An electron in a fourfold-symmetric island with 13 facets

In nm, the crystal is cut out by z ≥ 0, x + y ≤ 6, x + z ≤ 6 and x + y + 3z ≤ 11, with their images under x → −x, y → −y and x ↔ y. Bound the lowest eigenvalue λ of the continuum −∇² with hard walls, and the confinement energy 38.1λ/m meV for an effective mass of m = 0.067 electron masses.

Bounds are rounded outwards (lower ones down, upper ones up). Gaps, percentages and energies in meV come from the printed bounds.

facet | copies | corners | area | distance from (0, 0, 2) | copies×area/distance
z = 0 | 1 | (0, −6, 0), (6, 0, 0), (0, 6, 0), (−6, 0, 0) | 72 | 2 | 36
x + y = 6 | 4 | (6, 0, 0), (0, 6, 0), (5/3, 13/3, 5/3), (13/3, 5/3, 5/3) | 65√2/9 | 3√2 | 260/27
x + z = 6 | 4 | (6, 0, 0), (13/3, 5/3, 5/3), (7/2, 0, 5/2), (13/3, −5/3, 5/3) | 25√2/6 | 2√2 | 25/3
x + y + 3z = 11 | 4 | (0, 0, 11/3), (7/2, 0, 5/2), (13/3, 5/3, 5/3), (5/3, 13/3, 5/3), (0, 7/2, 5/2) | 83√11/18 | 5√11/11 | 1826/45

The volume is 48 + 520/9 + 200/9 + 830/27 = 4286/27, and a ball of that volume has a lower level (Faber–Krahn), so λ ≥ 0.8747. A trial state that is constant on scaled copies of the surface gives λ ≤ π²Σ(area/distance)/(3×volume) ≈ π²×94.541/(3×158.74), at most 1.960.

The section at height z has the area S = 72 − 4z² for 0 ≤ z ≤ 5/3, 142 − 52z + 2z² for 5/3 ≤ z ≤ 5/2 and 242 − 132z + 18z² for 5/2 ≤ z ≤ 11/3. By Faber–Krahn in the plane it costs at least V = (2.4048255…)²π/S, so the lowest level of −f″ + Vf is a lower bound. With each slab's least V, integrate −f″ + Vf = 1.2f downwards from f(11/3) = 0:

down to z | largest S | V ≥ | −f′/f
3.6 | 0.08000 | 227 | 19.7
3.4 | 1.280 | 14.1 | 5.01
3.2 | 3.920 | 4.63 | 2.89
3 | 8.000 | 2.27 | 1.98
2.8 | 13.52 | 1.34 | 1.44
2.6 | 20.48 | 0.887 | 1.07
2.4 | 28.72 | 0.632 | 0.784
2.2 | 37.28 | 0.487 | 0.552
2 | 46.00 | 0.394 | 0.350
1.8 | 54.88 | 0.331 | 0.163
1.6 | 61.76 | 0.294 | −0.020
1.4 | 64.16 | 0.283 | −0.206
1.2 | 66.24 | 0.274 | −0.411
1 | 68.00 | 0.267 | −0.655
0.8 | 69.44 | 0.261 | −0.974
0.6 | 70.56 | 0.257 | −1.45
0.4 | 71.36 | 0.254 | −2.33
0.2 | 71.84 | 0.252 | −4.77
0 | 72.00 | 0.252 | −143

With no node, λ ≥ 1.2. Among states even under x → −x and y → −y, Liu's Crouzeix–Raviart bound (10900 faces) puts the first two levels above 1.36 and 2.3. Given the second, Lehmann–Goerisch turns each Ritz upper bound into a lower one, here with polynomials on 65 tetrahedra:

degree | functions | lower | upper | gap/upper | time
2 | 77 | 1.489 | 1.571 | 5.2% | 20 ms
3 | 269 | 1.5395 | 1.5444 | 0.32% | 40 ms
4 | 650 | 1.54230 | 1.54320 | 0.058% | 90 ms
6 | 2239 | 1.54285 | 1.54301 | 0.010% | 0.4 s

With 1.54285 ≤ λ ≤ 1.54301, the energy is 877.352 to 877.443 meV, of which Faber–Krahn proves 57% and the slices 78%. The lowest level that is odd under x → −x lies in [2.2444, 2.2465], by the same method, so it is 398.8 to 400.2 meV higher.